Concavity in a coupling for hard-core bosons on a graph of six sites and eight bonds

The bonds ⟨ij⟩ are 1–2, 1–3, 2–3, 2–4, 3–4, 4–5, 4–6, 5–6. N bosons, at most one to a site, have H = Σ [V nᵢnⱼ − t(bᵢ†bⱼ + bⱼ†bᵢ)]. Bound the lowest eigenvalue E(V) over the whole range given, and at its midpoint the ground-state mean O of dH/dV, which is Σ nᵢnⱼ.
  (a) N = 4; t = 2 on 1–2, 1–3, 1 on 4–5, 4–6 and 3 elsewhere; −5 ≤ V ≤ 1
  (b) N = 4; t = 1; −5 ≤ V ≤ −3
  (c) N = 4; t = 3; 0 ≤ V ≤ 2

Bounds are rounded outwards (lower ones down, upper ones up). Percentages come from the rounded numbers as printed.

(a) No off-diagonal element is positive, so by Perron–Frobenius some ground state is nonnegative and has every symmetry. Up to the site permutations (2 3) and (5 6), the amplitudes (with their weights) are ψ₁ on 111100 (1), ψ₂ on 111010 (2), ψ₃ on 110110 (4), ψ₄ on 110011 (2), ψ₅ on 100111 (1), ψ₆ on 011110 (2), ψ₇ on 011011 (1), ψ₈ on 010111 (2). The weight w counts the configurations that share an amplitude. H is symmetric for the squared norm Σ wψ², and ⟨H⟩ = Σ wψ(Hψ)/Σ wψ². On the amplitudes, H acts as
  (Hψ)₁ = 5Vψ₁ − 2ψ₂
  (Hψ)₂ = −ψ₁ + (−3 + 3V)ψ₂ − 6ψ₃
  (Hψ)₃ = −3ψ₂ + (−6 + 3V)ψ₃ − ψ₄ − 2ψ₆
  (Hψ)₄ = −2ψ₃ + (−3 + 2V)ψ₄ − 3ψ₅ − 2ψ₇
  (Hψ)₅ = −6ψ₄ + 3Vψ₅ − 4ψ₈
  (Hψ)₆ = −4ψ₃ + (−3 + 4V)ψ₆ − ψ₇
  (Hψ)₇ = −4ψ₄ − 2ψ₆ + 2Vψ₇ − 6ψ₈
  (Hψ)₈ = −2ψ₅ − 3ψ₇ + (−3 + 4V)ψ₈

For any positive ψ, the lowest level is a weighted average of the entry-by-entry ratios Hψ/ψ, as the overlap of ψ with that nonnegative ground state shows. So the least ratio is a lower bound (Barta). Barta's bound at the two ends:
  at V = −5, ψ = (48, 35, 41, 13, 17, 53, 20, 28) gives Hψ = (−1270, −924, −1085, −342, −445, −1403, −526, −738) and E ≥ −1403/53 ≥ −26.48
  at V = 1, ψ = (7, 38, 46, 39, 30, 26, 35, 20) gives Hψ = (−41, −283, −343, −291, −224, −193, −258, −145) and E ≥ −112/15 ≥ −7.47
A minimum of linear functions is concave, so in between E lies above the chord through these bounds: E ≥ −10.64 + 3.168V, with its left end kept and its slope rounded down.

The trial state (4, 12, 14, 6, 5, 11, 6, 5) gives
  E ≤ [−96 − 2976 − 8288 − 876 − 280 − 2090 − 456 − 430 + (80 + 864 + 2352 + 144 + 75 + 968 + 72 + 200)V]/(16 + 288 + 784 + 72 + 25 + 242 + 36 + 50) = (−15492 + 4755V)/1513,
so −16.976 ≤ E(−2) ≤ −16.52. The midpoint's ground state is a trial state at both ends, so E(midpoint ± s) ≤ E(midpoint) ± sO. Thus (−7.47 + 16.52)/3 ≤ O ≤ (−16.52 + 26.48)/3, or 3.016 ≤ O ≤ 3.320. Numerically (uncertified) E(−2) ≈ −16.528 and O ≈ 3.149, so the range is 9.7% of |O|.

(b) Now
  (Hψ)₁ = 5Vψ₁ − 2ψ₂
  (Hψ)₂ = −ψ₁ + (−1 + 3V)ψ₂ − 2ψ₃
  (Hψ)₃ = −ψ₂ + (−2 + 3V)ψ₃ − ψ₄ − ψ₆
  (Hψ)₄ = −2ψ₃ + (−1 + 2V)ψ₄ − ψ₅ − ψ₇
  (Hψ)₅ = −2ψ₄ + 3Vψ₅ − 2ψ₈
  (Hψ)₆ = −2ψ₃ + (−1 + 4V)ψ₆ − ψ₇
  (Hψ)₇ = −2ψ₄ − 2ψ₆ + 2Vψ₇ − 2ψ₈
  (Hψ)₈ = −ψ₅ − ψ₇ + (−1 + 4V)ψ₈

Barta's bound at the two ends:
  at V = −5, ψ = (53, 6, 1, 1, 1, 1, 1, 1) gives Hψ = (−1337, −151, −25, −15, −19, −24, −16, −23) and E ≥ −1337/53 ≥ −25.23
  at V = −3, ψ = (60, 13, 5, 2, 2, 5, 2, 2) gives Hψ = (−926, −200, −75, −28, −26, −77, −30, −30) and E ≥ −463/30 ≥ −15.44
The chord gives E ≥ −0.755 + 4.895V.

The trial state (15, 2, 0, 0, 0, 0, 0, 0) gives
  E ≤ [−60 − 68 + (1125 + 24)V]/(225 + 8) = (−128 + 1149V)/233,
so −20.335 ≤ E(−4) ≤ −20.27. The ends then give (−15.44 + 20.27) ≤ O ≤ (−20.27 + 25.23), or 4.830 ≤ O ≤ 4.960. Numerically E(−4) ≈ −20.289 and O ≈ 4.914, so the range is 2.6% of |O|.

(c) Now
  (Hψ)₁ = 5Vψ₁ − 6ψ₂
  (Hψ)₂ = −3ψ₁ + (−3 + 3V)ψ₂ − 6ψ₃
  (Hψ)₃ = −3ψ₂ + (−6 + 3V)ψ₃ − 3ψ₄ − 3ψ₆
  (Hψ)₄ = −6ψ₃ + (−3 + 2V)ψ₄ − 3ψ₅ − 3ψ₇
  (Hψ)₅ = −6ψ₄ + 3Vψ₅ − 6ψ₈
  (Hψ)₆ = −6ψ₃ + (−3 + 4V)ψ₆ − 3ψ₇
  (Hψ)₇ = −6ψ₄ − 6ψ₆ + 2Vψ₇ − 6ψ₈
  (Hψ)₈ = −3ψ₅ − 3ψ₇ + (−3 + 4V)ψ₈

Barta's bound at the two ends:
  at V = 0, ψ = (14, 31, 48, 50, 32, 41, 50, 23) gives Hψ = (−186, −423, −654, −684, −438, −561, −684, −315) and E ≥ −315/23 ≥ −13.70
  at V = 2, ψ = (9, 27, 44, 59, 35, 33, 56, 21) gives Hψ = (−72, −210, −357, −478, −270, −267, −454, −168) and E ≥ −357/44 ≥ −8.12
The chord gives E ≥ −13.7 + 2.79V.

The trial state (3, 8, 13, 15, 9, 10, 15, 6) gives
  E ≤ [−144 − 1776 − 9204 − 5850 − 1134 − 3060 − 2790 − 1080 + (45 + 384 + 2028 + 900 + 243 + 800 + 450 + 288)V]/(9 + 128 + 676 + 450 + 81 + 200 + 225 + 72) = (−25038 + 5138V)/1841,
so −10.910 ≤ E(1) ≤ −10.8. The ends then give (−8.12 + 10.8) ≤ O ≤ (−10.8 + 13.7), or 2.680 ≤ O ≤ 2.900. Numerically E(1) ≈ −10.813 and O ≈ 2.796, so the range is 7.9% of |O|.